Electrons at fillings 1/6, 1/3 and 4/9 of the lowest Landau level, above a metal gate

Spin-polarized electrons on the infinite plane are confined to the lowest Landau level, with ν particles per flux quantum. Lengths are in magnetic lengths ℓ, and energies in e²/ℓ. A metal plane at distance 2 gives each charge an opposite image. The pair potential is v(r) = 1/r − 1/√(r² + 16), with transform v̂(k) = 2π(1 − exp(−4k))/k. We bound ε, the least interaction energy per particle less the uniform mean field, in this projected model.

Bounds are rounded outwards: lower ones and their terms down, and upper ones (the trial states' energies) up. Gaps and percentages come from the printed numbers.

The guiding centres Rⱼ have a structure factor s = ⟨|Σⱼ exp(ik·Rⱼ)|²⟩/N ≥ 0, averaged over angles and without the mean density's peak. Write x = k² and [f] = ∫s f exp(−x/2) dx. A particle has on average aₘ = 2ν − 2(−1)ᵐ + [Lₘ] ≥ 0 partners of relative angular momentum m, with Laguerre's Lₘ(x). The statistics make aₘ = 0 for even m. With U = v̂/(4π), ε = ε₀ + [U]/2, where ε₀ = −½∫U exp(−x/2) dx = −0.50834, rounded down. Since s ≥ 0, any W ≤ U has [W] ≤ [U]. A certificate is a W whose moment the constraints bound from below. Interval arithmetic proves each inequality for all x > 0.

Those are the pair constraints. For three-fermion operators O, ⟨O†O + OO†⟩ ≥ 0 gives matrix conditions on the same unknowns. T2 is for a pair with odd m and a hole with angular momentum j about it, up to some m + j. Its diagonal is aₘ/4 + [ψ] ≥ 1, where ψ = 2(i!/(i + l)!) xˡ Lᵢ⁽ˡ⁾(x)² exp(−x/2), i = min(m, j) and l = |m − j|. T1 is for three particles, up to some total angular momentum, and starts with 3a₁ + a₃ ≥ 16 − 16/(3ν).

ν = 1/6. Use T2 for m = 3 and j = 5, with ψ = (1/10)x²(10 − 10x + (5/2)x² − (1/6)x³)² exp(−x/2).
W = 0.4945L₀ + 0.1103L₁ + 0.0324L₂ + 0.009L₃ + 0.0036ψ = 0.6462 − 0.2021x + 0.0594x²/2 − 0.009x³/6 + 0.0036ψ ≤ U

x | 0.5 | 1 | 1.6 | 4 | 7.3 | 10 | 14.2
U | 0.6653 | 0.4908 | 0.3928 | 0.2499 | 0.1851 | 0.1581 | 0.1327
W | 0.5546 | 0.4735 | 0.3928 | 0.2173 | 0.1845 | 0.1060 | 0.1319

So [W] = 0.8188 − 1.2924ν + 0.1103a₁ + 0.0081a₃ + 0.0036(a₃/4 + [ψ] − 1), and ε ≥ −0.50834 + 0.30170 = −0.20664.

ν = 1/3. Use T2 for m = 1 and j = 2, with ψ = x(2 − x)² exp(−x/2). The optimum with pair constraints alone violates it, with a₁/4 + [ψ] = 0.851.
W = 0.449L₀ + 0.082L₁ + 0.015L₂ + 0.002L₃ + 0.012ψ = 0.548 − 0.118x + 0.021x²/2 − 0.002x³/6 + 0.012ψ ≤ U

x | 0.5 | 1 | 2.4 | 4 | 6.1 | 13.2
U | 0.6653 | 0.4908 | 0.3221 | 0.2499 | 0.2024 | 0.1376
W | 0.5021 | 0.4474 | 0.3221 | 0.2487 | 0.2015 | 0.0803

So [W] = 0.772 − 1.096ν + 0.079a₁ + 0.002a₃ + 0.012(a₁/4 + [ψ] − 1), and ε ≥ −0.50834 + 0.20333 = −0.30501.

ν = 4/9.
W = 0.442L₀ + 0.076L₁ + 0.019L₂ + 0.006L₃ = 0.543 − 0.132x + 0.037x²/2 − 0.006x³/6 ≤ U

x | 0.5 | 1 | 2 | 3 | 4 | 6 | 10 | 15
U | 0.6653 | 0.4908 | 0.3523 | 0.2884 | 0.2499 | 0.2041 | 0.1581 | 0.1291
W | 0.4815 | 0.4285 | 0.3450 | 0.2865 | 0.2470 | 0.2010 | 0.0730 | −0.6495

So [W] ≥ 0.29933 + 0.058a₁ + 0.006(3a₁ + a₃ − 4), and ε ≥ −0.50834 + 0.14966 = −0.35868.

Upper bounds come from Hartree–Fock states. Uniform occupation gives νε₀, and each density wave adds its direct energy less its exchange. Each crystal starts as named and is iterated towards self-consistency, which changes its pattern where marked.

State | ν = 1/6 | ν = 1/3 | ν = 4/9
uniform occupation | −0.0847 | −0.1694 | −0.2259
stripes | −0.1626 (period 5.1) | −0.2547 (period 4.2) | −0.3020 (period 4)
triangular Wigner crystal | −0.1870 | −0.2754 | −0.3133
triangular crystal of 2-particle bubbles | −0.1770 (relaxed to a honeycomb) | −0.2403 | −0.2989

Optimized lower bounds follow, first from the pair constraints up to a given m, and last with one group of them left out.

Constraints | ν = 1/6 | ν = 1/3 | ν = 4/9 | Time
s ≥ 0 alone | −0.5084 | −0.5084 | −0.5084 | –
m ≤ 1 | −0.2400 | −0.3161 | −0.3621 | 0.03 s
m ≤ 3 | −0.2068 | −0.3062 | −0.3607 | 0.03 s
m ≤ 5 | −0.1976 | −0.3062 | −0.3590 | 0.03 s
m ≤ 7 | −0.1950 | −0.3062 | −0.3590 | 0.07 s
m ≤ 11 | −0.1945 | −0.3053 | −0.3586 | 0.07 s
m ≤ 15 | −0.1945 | −0.3049 | −0.3586 | 0.08 s
m ≤ 19 | −0.1944 | −0.3049 | −0.3586 | 0.09 s
pairs and T1 to 15 | −0.1944 | −0.3049 | −0.3532 | 0.2 s
pairs and T2 to 4 | −0.1944 | −0.3038 | −0.3582 | 0.1 s
pairs and T2 to 10 | −0.1943 | −0.2991 | −0.3431 | 0.2 s
pairs and T1 to 15 and T2 to 16 | −0.1941 | −0.2977 | −0.3419 | 0.9 s
m ≤ 19 without the statistics' zeros | −0.1945 | −0.3059 | −0.3598 | –
m ≤ 19 without aₘ ≥ 0 | −0.2933 | −0.3363 | −0.3650 | –

With gaps relative to the best trial state's gain over uniform occupation:
At ν = 1/6, −0.1941 ≤ ε ≤ −0.1870 (6.9%); T1 and T2 close 4.1% of the gap that pairs leave.
At ν = 1/3, −0.2977 ≤ ε ≤ −0.2754 (21%); T1 and T2 close 24% of the gap that pairs leave.
At ν = 4/9, −0.3419 ≤ ε ≤ −0.3133 (33%); T1 and T2 close 37% of the gap that pairs leave.

The first amplitudes at the relaxations' optima are uncertified, and 0 means under 0.0005.

m | 1 | 3 | 5 | 7
pseudopotential Vₘ | 0.235 | 0.0963 | 0.0566 | 0.0384
ν = 1/6: aₘ with pair constraints | 0 | 0 | 0 | 0
with T1 and T2 | 0 | 0 | 0 | 0
in the best trial state | 0.002 | 0.05 | 0.29 | 0.81
ν = 1/3: aₘ with pair constraints | 0 | 0.38 | 4.95 | 0.90
with T1 and T2 | 0 | 1.48 | 2.33 | 1.28
in the best trial state | 0.28 | 1.40 | 2.08 | 1.52
ν = 4/9: aₘ with pair constraints | 0 | 3.39 | 3.17 | 0
with T1 and T2 | 0.35 | 3.09 | 1.88 | 0.98
in the best trial state | 0.83 | 2.31 | 2.05 | 1.29